CH₃ torsion in 1-methylcyclopenta-1,3-diene: the A–E splitting

The CH₃ group of 1-methylcyclopenta-1,3-diene (SMILES CC1=CC=CC1) turns about its C–C bond. In cm⁻¹, on 2π-periodic functions,

H = −5.58 d²/dφ² + V, V = 483(1 − cos 3φ)/2 − 14(1 − cos 6φ)/2.

V was fitted to MP2/def2-TZVP energies along a relaxed scan, and F = 5.58 comes from the reduced moment of inertia; the rounded numbers define H.

H mixes the waves exp(imφ) only within a class of m modulo 3. Let E_A and E_E be the lowest levels for m ≡ 0 and m ≡ 1, and bound δ = E_E − E_A. All claims are about this model, not about experiment.

Bounds, including derived ones, are rounded outwards (lower ones down, upper ones up). Widths, ratios and the difference of two Ritz values come from the printed numbers.

With c = cos 3φ, V = 227.5 − 241.5c + 14c² ≥ 0. The positive function exp(bc) has local energy Hψ/ψ = V + 50.22(bc − b²(1 − c²)). At b = 1.34 that is 137.325 − 174.2052c + 104.175c², least at c = 0.836, so by Barta's inequality both levels are at least 64.49.

In plane waves the diagonal is 5.58m² + 234.5, and m is coupled to m ± 3 by −120.75 and to m ± 6 by 3.5. For E_E keep the 5 waves m = −5, −2, 1, 4, 7, whose diagonal entries are 374, 256.82, 240.08, 323.78, 507.92. The lowest eigenvector of this block is about (0.227, 0.587, 0.679, 0.364, 0.096), and gives E_E ≤ 72.59.

Since V ≥ 0 and E_E ≤ 72.6, on the omitted waves H − E_E is at least the diagonal matrix 5.58m² − 72.6, which is 284.52 at m = −8, 485.4 at m = 10, 602.58 at m = −11 and 870.42 at m = 13, and larger beyond. Eliminating them (a Schur complement) therefore takes at most Σₘ H_am H_mb/(5.58m² − 72.6) from the block, as a matrix in a and b. The corners lose 120.75²/284.52 + 3.5²/602.58 = 51.267 at m = −5 and 120.75²/485.4 + 3.5²/870.42 = 30.052 at m = 7; the off-diagonal entries beside them lose −1.49 and −0.871, and the diagonal loses 0.0431 at m = −2 and 0.0252 at m = 4. With 69.62 subtracted from its diagonal, the lowered block has the positive pivots 253.1, 131.0, 62.10, 31.45, 0.25. So E_E ≥ 69.62.

Keeping more waves of least |m| in each class gives:

waves | E_A | E_E | δ | width/final δ | time
1 | ≤ 234.5 | ≤ 240.1 | no bound | – | 1 ms
3 | [26, 89] | [−91, 92] | [−180, 66] | 44000 | 7 ms
5 | [70.36, 72.01] | [69.62, 72.59] | [−2.4, 2.3] | 830 | 10 ms
7 | [71.012, 71.038] | [71.008, 71.066] | [−0.030, 0.054] | 15 | 30 ms
9 | [71.01873, 71.01886] | [71.02430, 71.02474] | [0.00544, 0.00601] | 0.10 | 40 ms
11 | [71.01875335, 71.01875354] | [71.02438690, 71.02438787] | [0.0056333, 0.0056346] | 0.00023 | 60 ms
13 | [71.018753376, 71.018753377] | [71.024387031, 71.024387032] | [0.005633654, 0.005633656] | 3.6×10⁻⁷ | 80 ms

With 1 wave the omitted floor, 50.22 at |m| = 3, is not above the rounded upper bound 234.5, so E_A has no Schur bound. Barta's bound misses E_A by 6.5, or 1200 times δ, and the Schur bound overtakes it with 5 waves. The two levels' brackets separate with 9 waves. The difference of two Ritz values is no bound: with 7 waves it is 0.028. For 1-methylcyclopenta-1,3-diene the splitting is 168.89 to 168.90 MHz, 0.00101 of the free rotor's value 5.58 cm⁻¹.

Changing one thing at a time:

change | waves | E_A | δ | lower end/0.005633654
CD₃ (F = 2.93) | 15 | [51.946, 51.947] | [4.787×10⁻⁵, 4.788×10⁻⁵] | 0.00850
CT₃ (F = 2.05) | 17 | [43.615, 43.616] | [1.654×10⁻⁶, 1.655×10⁻⁶] | 0.000294
cos 6φ term dropped | 13 | [74.584, 74.585] | [0.00498193, 0.00498197] | 0.884
coefficient 483 lowered to 410 | 11 | [64.647, 64.648] | [0.01315, 0.01316] | 2.33
coefficient 483 raised to 560 | 13 | [77.207, 77.208] | [0.002437, 0.002438] | 0.433

Without the term in cos 6φ H is Mathieu's operator with q = 483/50.22 ≈ 9.61768. The deep-well formula 301.32·√(2/π)·q^(3/4)·exp(−4√q) gives 0.005381, which is 1.08 times the certified 0.00498193.

Gaps and ratios use the printed bounds unless stated. Intermediate decimals and uncertified values are each rounded from full precision. The final splitting is the row with 13 waves.